Choosing operators to bound an observable: two C–H σ bonds of the cation [CH2+]CC

The cation C₃H₇⁺ (SMILES [CH2+]CC, with its heavy atoms numbered from the left). Bond lengths in Å: C3–H8, C3–H9 1.09. We keep 4 electrons in 4 delocalized RHF/6-31G* orbitals, named by their main parts, and freeze the other 20. Filled in the mean field: 1 = σ(C3–H8) + σ(C3–H9), 2 = σ(C3–H8) − σ(C3–H9). Empty: 3 = σ*(C3–H8) + σ*(C3–H9), 4 = σ*(C3–H8) − σ*(C3–H9).

Let a_p and b_p remove an up and a down electron from orbital p, and E_pq = a_p†a_q + b_p†b_q. Then H = Σ h_pq E_pq + ½ Σ (pq|rs) (E_pq E_rs − δ_qr E_ps) is defined by these rounded integrals, with h_pq = h_qp and (pq|rs) = (qp|rs) = (rs|pq). Any others are set to zero. That can drop small repulsion integrals, apart from their mean field, which we add to h. With that and the rounding, this H is only a model of the active space. Energies are in millihartree.
h11 = −2609, h22 = −2337, h33 = −1580, h44 = −1510, h13 = −239, h24 = −148
(11|11) = 606, (11|22) = 545, (11|33) = 551, (11|44) = 522, (22|22) = 546, (22|33) = 507, (22|44) = 530, (33|33) = 541, (33|44) = 507, (44|44) = 547
(12|12) = 147, (13|13) = 111, (14|14) = 53, (23|23) = 70, (24|24) = 117, (34|34) = 122
(11|13) = 92, (11|24) = 36, (22|13) = 45, (22|24) = 48, (33|13) = 57, (33|24) = 4, (44|13) = 37, (44|24) = 50
(12|14) = −28, (12|23) = −57, (12|34) = 117, (13|24) = 81, (14|23) = 54, (14|34) = −48, (23|34) = −71

E₀ is the lowest energy of this finite-basis H for 4 electrons with total spin 0. ⟨H⟩ is linear in the moments γ_pq = ⟨E_pq⟩ and Γ(pq|rs) = ⟨E_pq E_rs⟩ − δ_qr γ_ps, the spin-free one- and two-electron reduced density matrices (RDMs). As H is real, we can take the state to be real, with γ_pq = γ_qp and Γ(pq|rs) = Γ(rs|pq) = Γ(qp|sr). Minimizing ⟨H⟩ over all values of the moments that meet a chosen set of necessary conditions is a semidefinite program, and gives a lower bound (the variational 2-RDM method, or bootstrap).

Our operators are the excitations E_pq, the triplet excitations M_pq = √6 b_p†a_q, the singlet pairs S_pq = b_q a_p + b_p a_q, the triplet pairs T_pq = √6 a_q a_p, the hole pairs S† and T†, and c_p = √2 a_p and c†. The square roots only clear fractions. Averaging a state over all directions of its spin leaves γ and Γ unchanged, so we always do so, for trial states too. Then γ and Γ determine the averages of our operators' products. Normal ordering gives
⟨E_pq†E_rs⟩ = δ_pr γ_qs + Γ(qp|rs)
⟨M_pq†M_rs⟩ = 3δ_pr γ_qs − Γ(qp|rs) − 2Γ(qs|rp)
⟨S_pq†S_rs⟩ = Γ(pr|qs) + Γ(ps|qr)
For holes, add 2δ_pq w_rs + 2δ_rs w_pq − δ_ps w_rq − δ_rq w_ps to each Γ(pq|rs), where w = δ − γ.

The N-representability conditions that we impose are:
- Sum rules, two for the number of electrons and one for the total spin: Σ γ_pp = 4, Σ_r Γ(pq|rr) = 3γ_pq and Σ_r Γ(pr|rq) = 0.
- Box bounds: 0 ≤ γ_pp ≤ 2, 0 ≤ Γ(pp|qq) ≤ 4, and any other γ is within ±1 and Γ within ±2.
- ⟨A†A⟩ ≥ 0 for each single operator A above.
- The square O†O has ⟨O†O⟩ ≥ 0 for every real combination O of the operators in a chosen basis, so that their moment matrix ⟨A†B⟩ is positive semidefinite. It has a block for each type of operator, and the constant 1 counts as type E. Complete blocks give the P (S, T), Q (S†, T†) and G (E, M) conditions.

This H is small enough to diagonalize, so we do that first. To make a trial state, we take the main kets of the exact lowest state, and optimize and round their amplitudes. This trial state, which we don't normalize, gives an upper bound. In its kets, pq creates the singlet pair a_p†b_q† + a_q†b_p†, and pp creates a_p†b_p†.
ψ = 200|11 22⟩ − 13|11 44⟩ − 11|22 33⟩ − 9|11 33⟩ + 7|12 34⟩ − 5|22 44⟩ − 2|13 24⟩ + 2|33 44⟩
Its energy is U ≈ −6883.564, and its correlation energy, counted from its first ket, is 30. The orbitals hold 1.99, 1.98, 0.02 and 0.02 electrons, each rounded separately. By the gap we mean U minus the lower bound, and by a gain or loss a rise or fall of the lower bound. We also solve with complete blocks beforehand, and use that bound and E₀ to judge our progress and decide when to stop.

We want to bound X = γ33 in the lowest state with this number and spin. It is the number of electrons in orbital 3, and is 0.0167 in ψ. That lowest state has ⟨H⟩ ≤ U, so we add that to the conditions, and find the least and the greatest X that they allow. We start from 16 operators, and add 6 by a greedy search for the energy's bound. That gives this basis:
Complete blocks: S, T
Block E: E12, E13, E21, E23, E31, E42

We first find the interval that complete blocks allow, so that we can stop if ours gets nearly as narrow. At each step we look for single operators or groups of up to three that would rule out the solution at either end, and shortlist them by cheap estimates that use ψ. We try each candidate by solving for both ends again, and keep the one that narrows the interval most per operator. Those that we show or work through are picked afterwards: the winner, the best for each end and for the energy, and a sample that favours the better ones. We give each with the lowest eigenvalue that its block would have at each end's solution, and with what it would gain for the energy's own lower bound. The ends are rounded outwards, and their rises and falls follow from the rounded ends. Choices are made before rounding, and ties or very near ties are broken arbitrarily. Gains, losses and computed bounds follow from the rounded gaps, so a very small gain or loss shows as zero. Moments, matrix entries, weights and other diagnostics are each rounded from unrounded values, so they can disagree in the last digits, or show as zero when small. Numbers are computed in floating point unless they are called proved. Proved bounds are also rounded outwards, and the proof rounds U up. By the minimizer we mean the optimal moments, taken near their analytic centre if they aren't unique.

Step 1. Now 0.0009 ≤ X ≤ 0.1196, and the gap is 24.73. We try 19 candidates, and show 9.
The solution with the least X has Γ(12|14) = 0.08 (0.00 in ψ; coefficient −56 in ⟨H⟩, counting every term with this moment) and Γ(11|24) = 0.12 (0.00 in ψ; coefficient 72 in ⟨H⟩). For A = M14, B = M21 and C = M12,
⟨A†A⟩ = 3γ44 − 2Γ(11|44) − Γ(14|41) = 0.03
⟨A†B⟩ = −3Γ(12|14) = −0.25, ⟨B†B⟩ = 3γ11 − 2Γ(11|22) − Γ(12|21) = 0.01
⟨A†C⟩ = 3γ24 − 2Γ(11|24) − Γ(12|41) = −0.19, ⟨B†C⟩ = −3Γ(12|12) = 0.06, ⟨C†C⟩ = 3γ22 − 2Γ(11|22) − Γ(12|21) = 0
So O = A + 0.8B + 0.5C has ⟨O†O⟩ = −0.51, against 0.026 in ψ.
add | eigenvalue at the least X | at the greatest | rise of the least X | fall of the greatest | gain for the energy
E11 | −0.00028 | −0.088 | 0.0001 | 0.0225 | 1.78
E14 | −0.10 | −0.14 | 0.0018 | 0.0160 | 3.94
E32 | −0.00029 | −0.048 | 0.0001 | 0.0139 | 1.47
E34 | −0.00037 | −0.040 | 0.0000 | 0.0123 | 1.21
E41 | −0.0037 | −0.015 | 0.0001 | 0.0048 | 0.47
E43 | −0.0024 | −0.027 | 0.0001 | 0.0064 | 1.78
M12, M14, M21 | −0.27 | −0.38 | 0.0017 | 0.0136 | 4.49
M14, M21 | −0.23 | −0.36 | 0.0005 | 0.0128 | 2.94
S12†, S23† | −0.00014 | −0.21 | 0.0000 | 0.0171 | 1.90
We keep E11.

Step 2. Now 0.0010 ≤ X ≤ 0.0971, and the gap is 22.95. We try 17 candidates, and show 6.
The solution with the greatest X has Γ(11|13) = −0.16 (0.00 in ψ; coefficient 184 in ⟨H⟩) and Γ(13|22) = 0.05 (0.00 in ψ; coefficient 90 in ⟨H⟩). For A = E13, B = E11 and C = E22,
⟨A†A⟩ = γ33 + Γ(13|31) = 0.06
⟨A†B⟩ = γ13 + Γ(11|13) = −0.19, ⟨B†B⟩ = γ11 + Γ(11|11) = 3.85
⟨A†C⟩ = Γ(13|22) = 0.05, ⟨B†C⟩ = Γ(11|22) = 3.79, ⟨C†C⟩ = γ22 + Γ(22|22) = 3.79
So O = A + 0.8B − 0.8C has ⟨O†O⟩ = −0.29, against 0.037 in ψ.
add | at the least | at the greatest | rise | fall | energy
1 | −0.0010 | −0.049 | 0.0000 | 0.0066 | 1.26
E14 | −0.10 | −0.092 | 0.0017 | 0.0056 | 2.91
E22 | −0.010 | −0.17 | 0.0001 | 0.0092 | 2.89
E41 | −0.0037 | −0.0087 | 0.0001 | 0.0025 | 0.75
E43 | −0.0025 | −0.028 | 0.0000 | 0.0086 | 1.94
S11†, S13†, S24† | −0.16 | −0.29 | 0.0006 | 0.0116 | 3.96
We keep E22.

Step 3. Now 0.0011 ≤ X ≤ 0.0879, and the gap is 20.06. We try 16 candidates, and show 7.
The solution with the greatest X has Γ(12|14) = 0.097 (0.00 in ψ; coefficient −56 in ⟨H⟩), γ11 = 1.93 (1.99 in ψ), γ44 = 0.04, Γ(11|22) = 3.81, Γ(11|44) = 0.05, Γ(12|21) = −1.84 and Γ(14|41) = −0.04. For O = M21 + 0.9 M14,
⟨O†O⟩ = [3γ11 − 2Γ(11|22) − Γ(12|21)] + 0.81[3γ44 − 2Γ(11|44) − Γ(14|41)] − 5.4Γ(12|14) = 0.01 + 0.05 − 0.52 = −0.46, against 0.051 in ψ.
add | at the least | at the greatest | rise | fall | energy
1 | −0.00050 | −0.0045 | 0.0000 | 0.0018 | 0.35
E14 | −0.10 | −0.10 | 0.0022 | 0.0059 | 3.34
E24 | −0.10 | −0.13 | 0.0011 | 0.0105 | 2.58
E34 | −0.00070 | −0.041 | 0.0000 | 0.0105 | 1.42
E43 | −0.0030 | −0.038 | 0.0000 | 0.0104 | 1.76
M14, M21 | −0.22 | −0.26 | 0.0005 | 0.0038 | 1.75
S11†, S22†, S24† | −0.19 | −0.14 | 0.0022 | 0.0070 | 4.34
We keep E24.

Step 4. Now 0.0022 ≤ X ≤ 0.0774, and the gap is 17.48. We try 14 candidates, and show 6.
The solution with the greatest X has Γ(12|14) = 0.118 (0.00 in ψ; coefficient −56 in ⟨H⟩), γ11 = 1.940, γ22 = 1.95, γ44 = 0.04, Γ(11|11) = 1.94, Γ(22|44) = 0.01 and Γ(24|42) = 0.01. For O = S24† − 0.8 S11†,
⟨O†O⟩ = [2 − γ22 − γ44 + Γ(22|44) + Γ(24|42)] + 0.64[4 − 4γ11 + 2Γ(11|11)] − 3.2Γ(12|14) = 0.03 + 0.08 − 0.38 = −0.27, against 0.019 in ψ.
add | at the least | at the greatest | rise | fall | energy
E14 | −0.079 | −0.10 | 0.0011 | 0.0057 | 3.00
E33 | −0.00027 | −0.0011 | 0.0000 | 0.0001 | 0.05
E34 | −0.0016 | −0.030 | 0.0001 | 0.0086 | 1.76
M14, M21 | −0.25 | −0.27 | 0.0009 | 0.0044 | 2.66
S11†, S22† | −0.025 | 0.0005 | 0.0001 | 0.0000 | 0.08
S11†, S24† | −0.17 | −0.16 | 0.0010 | 0.0044 | 3.07
We keep E34.

Step 5. Now 0.0023 ≤ X ≤ 0.0688, and the gap is 15.72. We try 12 candidates, and show 7.
The solution with the greatest X has Γ(12|14) = 0.12 (0.00 in ψ; coefficient −56 in ⟨H⟩), γ11 = 1.95, γ44 = 0.04, Γ(12|21) = −1.89 and Γ(14|41) = −0.04. For O = E14 − 0.8 E21,
⟨O†O⟩ = [γ44 + Γ(14|41)] + 0.64[γ11 + Γ(12|21)] − 1.6Γ(12|14) = 0.000 + 0.038 − 0.192 = −0.154, against 0.019 in ψ.
add | at the least | at the greatest | rise | fall | energy
E14 | −0.081 | −0.11 | 0.0012 | 0.0070 | 2.92
E32 | −0.00071 | −0.032 | 0.0001 | 0.0054 | 1.61
E33 | −0.00020 | −0.00035 | 0.0000 | 0.0001 | 0.14
E41 | −0.0032 | −0.014 | 0.0002 | 0.0033 | 1.78
E44 | −0.00083 | −0.0033 | 0.0000 | 0.0004 | 0.16
M14, M21 | −0.26 | −0.29 | 0.0010 | 0.0051 | 2.47
S11†, S24† | −0.18 | −0.18 | 0.0012 | 0.0057 | 2.89
We keep E14.

Step 6. Now 0.0035 ≤ X ≤ 0.0618, and the gap is 12.80. We try 11 candidates, and show 8.
The solution with the greatest X has Γ(14|23) = −0.18 (−0.05 in ψ; coefficient 108 in ⟨H⟩), Γ(23|23) = −0.23 (−0.09 in ψ; coefficient 70 in ⟨H⟩), Γ(23|32) = −0.037 (−0.011 in ψ; coefficient 70 in ⟨H⟩), γ22 = 1.94, γ33 = 0.062, γ44 = 0.036, Γ(14|32) = 0.002 and Γ(14|41) = −0.030. For O = E14 + 0.8 E23 + 0.2 E32,
⟨O†O⟩ = [γ44 + Γ(14|41)] + 0.64[γ33 + Γ(23|32)] + 0.04[γ22 + Γ(23|32)] + 1.6Γ(14|32) + 0.4Γ(14|23) + 0.32Γ(23|23) = 0.006 + 0.016 + 0.076 + 0.003 − 0.072 − 0.074 = −0.045, against 0.042 in ψ.
add | at the least | at the greatest | rise | fall | energy
E32 | −0.0019 | −0.035 | 0.0002 | 0.0109 | 3.23
E32, E41 | −0.0048 | −0.052 | 0.0011 | 0.0185 | 6.80
E41 | −0.0030 | −0.012 | 0.0003 | 0.0026 | 2.18
E43 | −0.0019 | −0.0062 | 0.0001 | 0.0007 | 0.34
M11, M22 | −0.0034 | −0.029 | 0.0006 | 0.0060 | 3.49
M33, M44 | −0.0034 | −0.029 | 0.0006 | 0.0059 | 3.49
M34, M43 | −0.0061 | −0.069 | 0.0009 | 0.0100 | 4.00
S11†, S22†, S44† | −0.019 | −0.038 | 0.0002 | 0.0001 | 0.39
We keep E32.

Step 7. Now 0.0037 ≤ X ≤ 0.0509, and the gap is 9.57. We try 10 candidates, and show 4.
The solution with the greatest X has Γ(14|23) = −0.15 (−0.05 in ψ; coefficient 108 in ⟨H⟩) and Γ(14|14) = −0.13 (−0.05 in ψ; coefficient 53 in ⟨H⟩). For A = E14, B = E32 and C = E41,
⟨A†A⟩ = γ44 + Γ(14|41) = 0.0129
⟨A†B⟩ = Γ(14|23) = −0.147, ⟨B†B⟩ = γ22 + Γ(23|32) = 1.93
⟨A†C⟩ = Γ(14|14) = −0.126, ⟨B†C⟩ = Γ(14|32) = 0.01, ⟨C†C⟩ = γ11 + Γ(14|41) = 1.94
So O = A + 0.1B + 0.06C has ⟨O†O⟩ = −0.0052, against 0.014 in ψ.
add | at the least | at the greatest | rise | fall | energy
E33 | −0.000055 | −0.000007 | 0.0000 | 0.0000 | 0.01
E41 | −0.0035 | −0.018 | 0.0009 | 0.0076 | 3.57
E43 | −0.0016 | −0.0024 | 0.0002 | 0.0003 | 0.37
M33, M44 | −0.0027 | −0.020 | 0.0005 | 0.0028 | 1.21
We keep E41.

Step 8. Now 0.0046 ≤ X ≤ 0.0433, and the gap is 6.00. We try 9 candidates, and show 5.
The solution with the least X has Γ(12|12) = −0.007 (0.008 in ψ; coefficient 147 in ⟨H⟩) and γ11 = 1.994 (1.986 in ψ). For A = S22†, B = S11† and C = S44†,
⟨A†A⟩ = 4 − 4γ22 + 2Γ(22|22) = 0.020
⟨A†B⟩ = 2Γ(12|12) = −0.014, ⟨B†B⟩ = 4 − 4γ11 + 2Γ(11|11) = 0.006
⟨A†C⟩ = 2Γ(24|24) = −0.29, ⟨B†C⟩ = 2Γ(14|14) = −0.13, ⟨C†C⟩ = 4 − 4γ44 + 2Γ(44|44) = 3.97
So O = A + 0.9B + 0.1C has ⟨O†O⟩ = −0.042, against 0.036 in ψ.
add | at the least | at the greatest | rise | fall | energy
1 | −0.000092 | −0.000070 | 0.0000 | 0.0000 | 0.01
E44 | −0.00031 | −0.00033 | 0.0001 | 0.0000 | 0.02
M34, M43 | −0.0062 | −0.027 | 0.0007 | 0.0031 | 0.66
S11†, S22†, S33† | −0.010 | −0.10 | 0.0001 | 0.0027 | 0.18
S11†, S22†, S44† | −0.024 | −0.062 | 0.0005 | 0.0007 | 0.18
We keep M34 and M43.

Step 9. Now 0.0053 ≤ X ≤ 0.0402, and the gap is 5.34. We try 15 candidates, and show 6.
The solution with the greatest X has γ22 = 1.966 (1.981 in ψ) and Γ(13|42) = 0.026 (0.013 in ψ; coefficient 162 in ⟨H⟩). For A = M12 and B = M34,
⟨A†A⟩ = 3γ22 − 2Γ(11|22) − Γ(12|21) = 0
⟨A†B⟩ = −Γ(12|43) − 2Γ(13|42) = −0.030, ⟨B†B⟩ = 3γ44 − 2Γ(33|44) − Γ(34|43) = 0.018
So O = A + 0.8B has ⟨O†O⟩ = −0.036, against 0.029 in ψ.
add | at the least | at the greatest | rise | fall | energy
1 | −0.00011 | −0.000038 | 0.0001 | 0.0000 | 0.01
E44 | −0.00042 | −0.00061 | 0.0001 | 0.0001 | 0.03
M12 | −0.0063 | −0.031 | 0.0005 | 0.0031 | 1.05
M12, M21 | −0.010 | −0.081 | 0.0007 | 0.0031 | 1.08
M13, M31, M42 | −0.0023 | −0.020 | 0.0001 | 0.0007 | 0.27
M21 | −0.0030 | −0.024 | 0.0005 | 0.0012 | 0.95
We keep M12.

Step 10. Now 0.0058 ≤ X ≤ 0.0371, and the gap is 4.29. We try 16 candidates, and show 9.
The solution with the greatest X has Γ(13|13) = −0.218 (−0.11 in ψ; coefficient 111 in ⟨H⟩), Γ(12|23) = 0.023 (0.000 in ψ; coefficient −114 in ⟨H⟩), Γ(11|33) = 0.031 (0.015 in ψ), γ11 = 1.97, γ22 = 1.964, γ33 = 0.037, Γ(13|22) = −0.026, Γ(13|31) = −0.006 and Γ(22|22) = 1.964. For O = M13 + 0.6 M22 − 0.1 M31,
⟨O†O⟩ = [3γ33 − 2Γ(11|33) − Γ(13|31)] + 0.36[3γ22 − 3Γ(22|22)] + 0.01[3γ11 − 2Γ(11|33) − Γ(13|31)] − 1.08[2Γ(12|23) + Γ(13|22)] + 0.6Γ(13|13) = 0.055 + 0.000 + 0.059 − 0.022 − 0.131 = −0.039, against 0.026 in ψ.
add | at the least | at the greatest | rise | fall | energy
1 | −0.00012 | −0.00027 | 0.0000 | 0.0001 | 0.01
E43 | −0.0022 | −0.0043 | 0.0004 | 0.0016 | 0.31
M13, M22, M31 | −0.0015 | −0.028 | 0.0000 | 0.0007 | 0.04
M13, M24, M31 | 0 | −0.022 | 0.0000 | 0.0006 | 0.08
M13, M31, M42 | −0.0034 | −0.038 | 0.0002 | 0.0014 | 0.32
M14 | −0.00061 | −0.0036 | 0.0001 | 0.0004 | 0.04
M23 | −0.000008 | −0.00026 | 0.0000 | 0.0000 | 0.00
M24, M31, M42 | −0.0044 | −0.012 | 0.0001 | 0.0002 | 0.31
S11†, S22†, S44† | −0.012 | 0.031 | 0.0002 | 0.0000 | 0.00
We keep E43.

Step 11. Now 0.0062 ≤ X ≤ 0.0355, and the gap is 3.98. We try 15 candidates, and show 10.
The solution with the greatest X has Γ(13|13) = −0.24 (−0.11 in ψ; coefficient 111 in ⟨H⟩). For A = M13 and B = M31,
⟨A†A⟩ = 3γ33 − 2Γ(11|33) − Γ(13|31) = 0.077
⟨A†B⟩ = −3Γ(13|13) = 0.715, ⟨B†B⟩ = 3γ11 − 2Γ(11|33) − Γ(13|31) = 5.88
So O = A − 0.12B has ⟨O†O⟩ = −0.010, against 0.032 in ψ.
add | at the least | at the greatest | rise | fall | energy
E44 | −0.00024 | −0.00021 | 0.0001 | 0.0001 | 0.02
M11, M22 | −0.00095 | −0.0070 | 0.0001 | 0.0009 | 0.20
M13, M31 | 0 | −0.010 | 0.0000 | 0.0002 | 0.02
M13, M31, M42 | −0.0030 | −0.029 | 0.0002 | 0.0010 | 0.43
M21 | −0.0021 | −0.0016 | 0.0003 | 0.0002 | 0.09
M23 | −0.000008 | 0 | 0.0000 | 0.0000 | 0.00
M24, M31, M42 | −0.0039 | −0.021 | 0.0001 | 0.0009 | 0.50
M32 | −0.000002 | −0.000004 | 0.0000 | 0.0000 | 0.01
M41 | −0.000021 | −0.000073 | 0.0000 | 0.0000 | 0.01
S12†, S23† | 0.0040 | −0.0020 | 0.0000 | 0.0001 | 0.00
We keep M11 and M22.

Step 12. Now 0.0063 ≤ X ≤ 0.0346, and the gap is 3.78. We try 20 candidates, and show 7.
The solution with the greatest X has Γ(13|13) = −0.23 (−0.11 in ψ; coefficient 111 in ⟨H⟩). For A = M13, B = M31 and C = M42,
⟨A†A⟩ = 3γ33 − 2Γ(11|33) − Γ(13|31) = 0.069
⟨A†B⟩ = −3Γ(13|13) = 0.69, ⟨B†B⟩ = 3γ11 − 2Γ(11|33) − Γ(13|31) = 5.88
⟨A†C⟩ = −Γ(13|24) − 2Γ(14|23) = 0.32, ⟨B†C⟩ = −2Γ(12|43) − Γ(13|42) = 0.01, ⟨C†C⟩ = 3γ22 − 2Γ(22|44) − Γ(24|42) = 5.89
So O = A − 0.1B − 0.05C has ⟨O†O⟩ = −0.027, against 0.014 in ψ.
add | at the least | at the greatest | rise | fall | energy
E33, E44 | −0.0010 | −0.00049 | 0.0001 | 0.0001 | 0.07
M13, M31 | −0.0037 | −0.028 | 0.0001 | 0.0008 | 0.29
M13, M31, M42 | −0.0062 | −0.041 | 0.0003 | 0.0017 | 0.74
M14 | −0.00017 | −0.00087 | 0.0001 | 0.0002 | 0.04
M21 | −0.0024 | −0.0010 | 0.0005 | 0.0001 | 0.04
M24, M31, M42 | −0.0038 | −0.030 | 0.0002 | 0.0016 | 0.72
M44 | −0.00060 | −0.011 | 0.0000 | 0.0001 | 0.05
We keep M13, M31 and M42.

Step 13. Now 0.0066 ≤ X ≤ 0.0329, and the gap is 3.04. We try 16 candidates, and show 6.
The solution with the greatest X has γ33 = 0.0329 (0.017 in ψ), Γ(11|11) = 1.9613 (1.979 in ψ), Γ(11|33) = 0.0068 (0.015 in ψ), γ11 = 1.9701 and Γ(33|33) = 0.0269. For O = E11 + E33 − 2,
⟨O†O⟩ = [γ11 + Γ(11|11)] + [γ33 + Γ(33|33)] + 4 + 2Γ(11|33) − 4γ11 − 4γ33 = 3.9314 + 0.0598 + 4.0000 + 0.0136 − 7.8804 − 0.1316 = −0.0072, against 0.010 in ψ.
add | at the least | at the greatest | rise | fall | energy
1 | −0.000001 | −0.000059 | 0.0000 | 0.0000 | 0.00
1, E33 | −0.00017 | −0.0040 | 0.0001 | 0.0007 | 0.07
M21 | −0.0024 | −0.0017 | 0.0004 | 0.0000 | 0.00
M24 | −0.016 | −0.036 | 0.0011 | 0.0018 | 0.66
S11†, S22†, S33† | 0.0033 | −0.026 | 0.0000 | 0.0009 | 0.02
S12†, S34† | −0.0024 | 0.0087 | 0.0002 | 0.0000 | 0.00
We keep M24.

Step 14. Now 0.0077 ≤ X ≤ 0.0311, and the gap is 2.383. We try 15 candidates, and show 9.
The solution with the greatest X has Γ(12|12) = −0.009 (0.008 in ψ; coefficient 147 in ⟨H⟩) and Γ(11|11) = 1.959 (1.979 in ψ). For A = S11†, B = S22† and C = S33†,
⟨A†A⟩ = 4 − 4γ11 + 2Γ(11|11) = 0.026
⟨A†B⟩ = 2Γ(12|12) = −0.018, ⟨B†B⟩ = 4 − 4γ22 + 2Γ(22|22) = 0.02
⟨A†C⟩ = 2Γ(13|13) = −0.37, ⟨B†C⟩ = 2Γ(23|23) = −0.20, ⟨C†C⟩ = 4 − 4γ33 + 2Γ(33|33) = 3.92
So O = A + 0.7B + 0.1C has ⟨O†O⟩ = −0.052, against 0.020 in ψ.
add | at the least | at the greatest | rise | fall | energy
E44 | −0.00034 | −0.0038 | 0.0000 | 0.0008 | 0.099
1, E33 | −0.00064 | −0.0048 | 0.0001 | 0.0016 | 0.295
E33 | −0.000030 | −0.0024 | 0.0000 | 0.0005 | 0.045
E33, E44 | −0.0027 | −0.013 | 0.0001 | 0.0016 | 0.295
M14, M32, M41 | −0.0053 | −0.0072 | 0.0002 | 0.0006 | 0.070
M32 | −0.000003 | −0.000007 | 0.0000 | 0.0000 | 0.000
M33 | −0.000039 | −0.000029 | 0.0000 | 0.0000 | 0.000
M41 | −0.000025 | −0.000043 | 0.0000 | 0.0000 | 0.004
S11†, S22†, S33† | −0.0029 | −0.036 | 0.0000 | 0.0013 | 0.212
We keep E44.

Step 15. Now 0.0077 ≤ X ≤ 0.0303, and the gap is 2.284. We try 15 candidates, and show 7.
The solution with the greatest X has Γ(12|12) = −0.007 (0.008 in ψ; coefficient 147 in ⟨H⟩) and Γ(11|11) = 1.962 (1.979 in ψ). For A = S11†, B = S22† and C = S33†,
⟨A†A⟩ = 4 − 4γ11 + 2Γ(11|11) = 0.029
⟨A†B⟩ = 2Γ(12|12) = −0.014, ⟨B†B⟩ = 4 − 4γ22 + 2Γ(22|22) = 0.024
⟨A†C⟩ = 2Γ(13|13) = −0.37, ⟨B†C⟩ = 2Γ(23|23) = −0.20, ⟨C†C⟩ = 4 − 4γ33 + 2Γ(33|33) = 3.92
So O = A + 0.8B + 0.1C has ⟨O†O⟩ = −0.045, against 0.024 in ψ.
add | at the least | at the greatest | rise | fall | energy
1 | −0.00054 | −0.0028 | 0.0001 | 0.0008 | 0.196
E33 | −0.0021 | −0.0079 | 0.0001 | 0.0008 | 0.196
M14, M23, M32 | −0.0024 | −0.0067 | 0.0001 | 0.0005 | 0.064
M14, M32, M41 | −0.0048 | −0.0030 | 0.0003 | 0.0002 | 0.016
M32 | −0.000003 | −0.000010 | 0.0000 | 0.0000 | 0.001
M41 | −0.000021 | −0.000042 | 0.0000 | 0.0001 | 0.004
S11†, S22†, S33† | −0.0023 | −0.029 | 0.0001 | 0.0008 | 0.156
We keep the constant.

Step 16. Now 0.0078 ≤ X ≤ 0.0295, and the gap is 2.088. We try 13 candidates, and show 6.
The solution with the greatest X has Γ(34|34) = 0.014 (0.008 in ψ; coefficient 122 in ⟨H⟩) and Γ(33|44) = 0.012 (0.007 in ψ). For A = M34, B = M43, C = M12 and D = M21,
⟨A†A⟩ = 3γ44 − 2Γ(33|44) − Γ(34|43) = 0.03344
⟨A†B⟩ = −3Γ(34|34) = −0.04099, ⟨B†B⟩ = 3γ33 − 2Γ(33|44) − Γ(34|43) = 0.0596
⟨A†C⟩ = −Γ(12|43) − 2Γ(13|42) = −0.0107, ⟨B†C⟩ = −Γ(12|34) − 2Γ(14|32) = −0.0031, ⟨C†C⟩ = 3γ22 − 2Γ(11|22) − Γ(12|21) = 0.0319
⟨A†D⟩ = −Γ(12|34) − 2Γ(14|32) = −0.0031, ⟨B†D⟩ = −Γ(12|43) − 2Γ(13|42) = −0.0107, ⟨C†D⟩ = −3Γ(12|12) = 0.0101, ⟨D†D⟩ = 3γ11 − 2Γ(11|22) − Γ(12|21) = 0.039
So O = A + 0.7B + 0.3C + 0.2D has ⟨O†O⟩ = −0.0011, against 0.0063 in ψ.
add | at the least | at the greatest | rise | fall | energy
M14, M23, M32 | −0.00062 | −0.0031 | 0.0000 | 0.0002 | 0.022
M21 | −0.00072 | −0.00076 | 0.0002 | 0.0002 | 0.102
M41 | −0.000021 | −0.000049 | 0.0000 | 0.0000 | 0.005
M44 | −0.000004 | −0.000042 | 0.0000 | 0.0000 | 0.000
S11†, S22†, S33† | −0.00087 | −0.022 | 0.0000 | 0.0006 | 0.066
S11†, S33†, S44† | −0.0019 | −0.0072 | 0.0000 | 0.0001 | 0.049
We keep M21.

We have added 20 operators. We stop here to keep the program small. A greedy search for the energy's bound, in which we allow larger groups, would have added E11, E14, E22, E24, E32, E34, E41, E43, E44, M13, M24, M31, M42, S11†, S12†, S22†, S24†, S33†, S34† and S44† instead.
basis | least X | greatest X | energy's gap
chosen for X | 0.0080 | 0.0293 | 1.986
chosen for the energy | 0.0091 | 0.0268 | 1.350
complete | 0.0097 | 0.0237 | 0.909

For a proof, we bound H + fX from below with our basis, where 1/|f| is about the multiplier of the energy condition at each end. The certificates, rounded to rational numbers and verified in exact arithmetic, prove that in every state with this number and spin:
⟨H⟩ + 590X ≥ −6878.84, so ⟨H⟩ ≤ −6883.56 gives X ≥ 0.0080.
⟨H⟩ − 270X ≥ −6891.48, so ⟨H⟩ ≤ −6883.56 gives X ≤ 0.0294.
So we have proved 0.0080 ≤ X ≤ 0.0294 in the lowest state of this H with this number and spin. The exact state from our earlier diagonalization has X ≈ 0.0162.